Bound states of a waveguide junction with three leads

· · · ↑ · ·
· · A B · ·
· · C · · ↑
· D E F G H
· I J K · ·
L M N O P ·
↓ · · Q · ·

The lettered columns are 4, 5, 5, 5, 5 and 5 wide, and the rows, from the top, 5, 5, 3, 5, 3 and 3 high. Each arrow continues its row or column to infinity. With hard walls, bound the eigenvalues λₙ of −∇² below the continuum.

Bounds are rounded outwards (lower ones down, upper ones up). Gaps and binding energies come from the printed numbers.

The leads are 4 and 5 wide, so the continuum's edge is π²/25 = 0.3947842. Cutting off the leads and separating these pieces, with Neumann conditions on all sides that aren't entirely wall, can only lower any level that lies below the edge:

piece | size | hard on | levels/π²
AB | 10×5 | left, right | (1/10)² + 0 = 1/100; too high: (1/5)² + 0 = 1/25
C | 5×5 | left, right | too high: (1/5)² + 0 = 1/25
DI | 5×8 | left, top | (1/10)² + (1/16)² = 89/6400; too high: (1/10)² + (3/16)² = 289/6400
EJN | 5×11 | bottom | 0 + (1/22)² = 1/484; 0 + (3/22)² = 9/484; too high: (1/5)² + (1/22)² = 509/12100
FKOQ | 5×14 | bottom, top | 0 + (1/14)² = 1/196; 0 + (1/7)² = 1/49; too high: (1/5)² + (1/14)² = 221/4900
G | 5×3 | bottom, top | too high: 0 + (1/3)² = 1/9
H | 5×3 | right, bottom | (1/10)² + (1/6)² = 17/450; too high: (3/10)² + (1/6)² = 53/450
L | 4×3 | left, top | too high: (1/8)² + (1/6)² = 25/576
M | 5×3 | bottom | 0 + (1/6)² = 1/36; too high: (1/5)² + (1/6)² = 61/900
P | 5×3 | right, bottom, top | too high: (1/10)² + (1/3)² = 109/900

With eight values below 1/25, at most eight levels lie there. Hard walls around DEFIJKMNO (15×11, with 346/27225, 709/27225 and 1021/27225) prove at least three.

Cut each lead off. A hard wall at the cut raises the levels. A Robin wall with the coefficient κ = √(t − ε), where t is that lead's threshold, can only lower any level that lies below the energy ε. With ε at the edge, finite elements (Lehmann–Goerisch from below, Ritz from above) bracket the count:

lead kept, in widths | Robin levels ≥ | hard levels ≤ | count | time
0 | 0.1138, 0.2432, 0.3022, 0.3140, 0.4275 | 0.1139, 0.2434, 0.3068, 0.3817, 0.4306 | 4 | 0.4 s
1/2 | 0.1138, 0.2433, 0.3060, 0.3356, 0.4266 | 0.1139, 0.2434, 0.3064, 0.3543, 0.4294 | 4 | 0.5 s
3/2 | 0.1138, 0.2433, 0.3062, 0.3426, 0.4140 | 0.1139, 0.2434, 0.3063, 0.3446, 0.4281 | 4 | 0.5 s

Putting ε at each level gives the lower bounds below, and trial tails that decay at the rate κ give the upper ones. Binding is the edge minus the upper bound.

n | widest lead's κ | lower | upper | binding/edge | gap/binding
1 | 0.5299 | 0.113865 | 0.113866 | 71.2% | 0.00036%
2 | 0.3891 | 0.243319 | 0.243322 | 38.4% | 0.0020%
3 | 0.2975 | 0.306213 | 0.306228 | 22.4% | 0.017%
4 | 0.2262 | 0.343561 | 0.343569 | 13.0% | 0.016%

So exactly four levels lie below the edge. The maps give the trial probabilities in percent (uncertified), with the sign of ψ, or ± where both signs matter.

n = 1, with under 1% in the leads:
 ·  · <1 <1  ·  ·
 ·  ·  1  ·  ·  ·
 ·  2 11  3 <1 <1
 · 13 44 15  ·  ·
<1  2  6  3 <1  ·
 ·  ·  · <1  ·  ·

n = 2, with under 1% in the leads:
  ·   ·  <1  <1   ·   ·
  ·   ·  <1   ·   ·   ·
  ·  −5  ±3  +3  <1  <1
  · −28 ±14 +28   ·   ·
 <1  −4  ±3 +11  <1   ·
  ·   ·   ·  +1   ·   ·

n = 3, with under 1% in the leads:
  ·   ·  +2  +1   ·   ·
  ·   · +10   ·   ·   ·
  ·  +2 +26  +5  <1  <1
  ·  −7 ±16  ±6   ·   ·
 <1  −5 −10  −9  <1   ·
  ·   ·   ·  −1   ·   ·

n = 4, with 14% in the leads:
  ·   · +35 +38   ·   ·
  ·   ·  +7   ·   ·   ·
  ·  <1  −1  −1  <1  <1
  ·  <1  ±1  ±1   ·   ·
 <1  <1  +1  +1  <1   ·
  ·   ·   ·  <1   ·   ·